Bounds along a uniform stretch of two electrons on charges 5/4 and 1/2

Two electrons move in the continuum around fixed point charges: X(1) and X(2) are a distance R apart. In atomic units Ĥ = h₁ + h₂ + 1/r₁₂ + 0.625/R, with h = −∇²/2 − (5/4)/r_X(1) − (1/2)/r_X(2), and the last term of Ĥ is the Coulomb energy among the centres. The point group is C∞v, of whose rotations about the z axis only multiples of 45° are used to sort the states. Enclose the lowest singlet and triplet at R = 1, 2 and 4, and the two-electron levels between those sizes.

Bounds are rounded outwards (lower ones down, upper ones up). Gaps come from the printed numbers.

Certified lower bounds on the lowest few levels of h are:

R | 1σ | 2σ | 1π | 3σ
1 | −1.2296 | −0.4121 | −0.3699 | −0.3415
2 | −1.0386 | −0.4513 | −0.3455 | −0.3081
4 | −0.9076 | −0.4159 | −0.3019 | −0.2727

The electrons' repulsion is positive, so filling those levels gives a lower bound, called bare. Bazley's bound restores part of the repulsion, by the Cauchy–Schwarz inequality 1/r₁₂ ≥ (Q r₁₂ Q)⁻¹ on a set Q of orbital pairs. Correlated Gaussians give the upper bound. If that lies below Bazley's bound ρ on the next level of the same symmetry (or a later one, if several are treated together), their residual, weighted by the inverse kinetic energy, gives a third lower bound (Temple and Lehmann). The lowest singlet has no node and so is totally symmetric, while for other spins the lower bounds are taken over every symmetry and Gaussians are tried in the likeliest. The leading configurations' weights are uncertified. These first tables omit the Coulomb energy among the centres, and give in brackets the gap to the upper bound as a share of the trial function's mean electron repulsion W.

R | lowest singlet found | W | bare | Bazley | ρ | best enclosure
1 | ¹Σ⁺ (1σ)² 89%, 1σ 3σ 7% | 0.630 | −2.4592 | −1.7301 (3.5%) | −1.311 | [−1.70835124, −1.70834952] (0.00027%)
2 | ¹Σ⁺ (1σ)² 84%, 1σ 3σ 7% | 0.525 | −2.0772 | −1.4455 (3.1%) | −1.128 | [−1.42906934, −1.42906729] (0.00039%)
4 | ¹Σ⁺ (1σ)² 72%, 1σ 2σ 16% | 0.457 | −1.8152 | −1.2111 (3.4%) | −1.047 | [−1.19549182, −1.19548684] (0.0011%)

R | lowest triplet found | W | bare | Bazley | ρ | best enclosure
1 | ³Σ⁺ 1σ 3σ 55%, 1σ 6σ 18% | 0.205 | −1.6417 | −1.3291 (0.39%) | −1.314 | [−1.328414, −1.328294] (0.059%)
2 | ³Σ⁺ 1σ 2σ 77%, 1σ 4σ 14% | 0.264 | −1.4899 | −1.1701 (0.53%) | −1.119 | [−1.1687560, −1.1687000] (0.021%)
4 | ³Σ⁺ 1σ 2σ 89%, 1σ 5σ 4% | 0.221 | −1.3235 | −1.0771 (0.50%) | −0.983 | [−1.0760057, −1.0759951] (0.0048%)

R | triplet − singlet with Bazley's bounds | with the best
1 | [0.37924952, 0.401806] | [0.37993552, 0.38005724]
2 | [0.25896729, 0.2768000] | [0.26031129, 0.26036934]
4 | [0.11838684, 0.1351049] | [0.11948114, 0.11949672]

Scaling lengths by R turns R²Ĥ into a kinetic energy plus R times a fixed potential, so for the total energy R²E is concave. At each size a, adding the centres' unrounded energy gives totals L ≤ E ≤ U. Chords of a²L bound R²E from below, and the trial function, of kinetic energy T, gives the tangent a²T + a(U − T)R from above. U is raised by 0.0001, which covers the rounding of T for R ≥ a/2.

a | singlet [L, U] | T | a²L | tangent | halfway to the next size
1 | [−1.0834, −1.0832] | 1.3245 | −1.0834 | 1.3245 − 2.4077R | E(1.5) ∈ [−1.24, −1.02]
2 | [−1.1166, −1.1164] | 1.0355 | −4.4664 | 4.1420 − 4.3038R | E(3) ∈ [−1.18, −0.97]
4 | [−1.0393, −1.0391] | 0.9276 | −16.6288 | 14.8416 − 7.8668R | —

a | triplet [L, U] | T | a²L | tangent | halfway to the next size
1 | [−0.7035, −0.7031] | 1.0578 | −0.7035 | 1.0578 − 1.7609R | E(1.5) ∈ [−0.92, −0.70]
2 | [−0.8563, −0.8561] | 0.9994 | −3.4252 | 3.9976 − 3.7110R | E(3) ∈ [−1.01, −0.80]
4 | [−0.9198, −0.9196] | 0.9565 | −14.7168 | 15.3040 − 7.5044R | —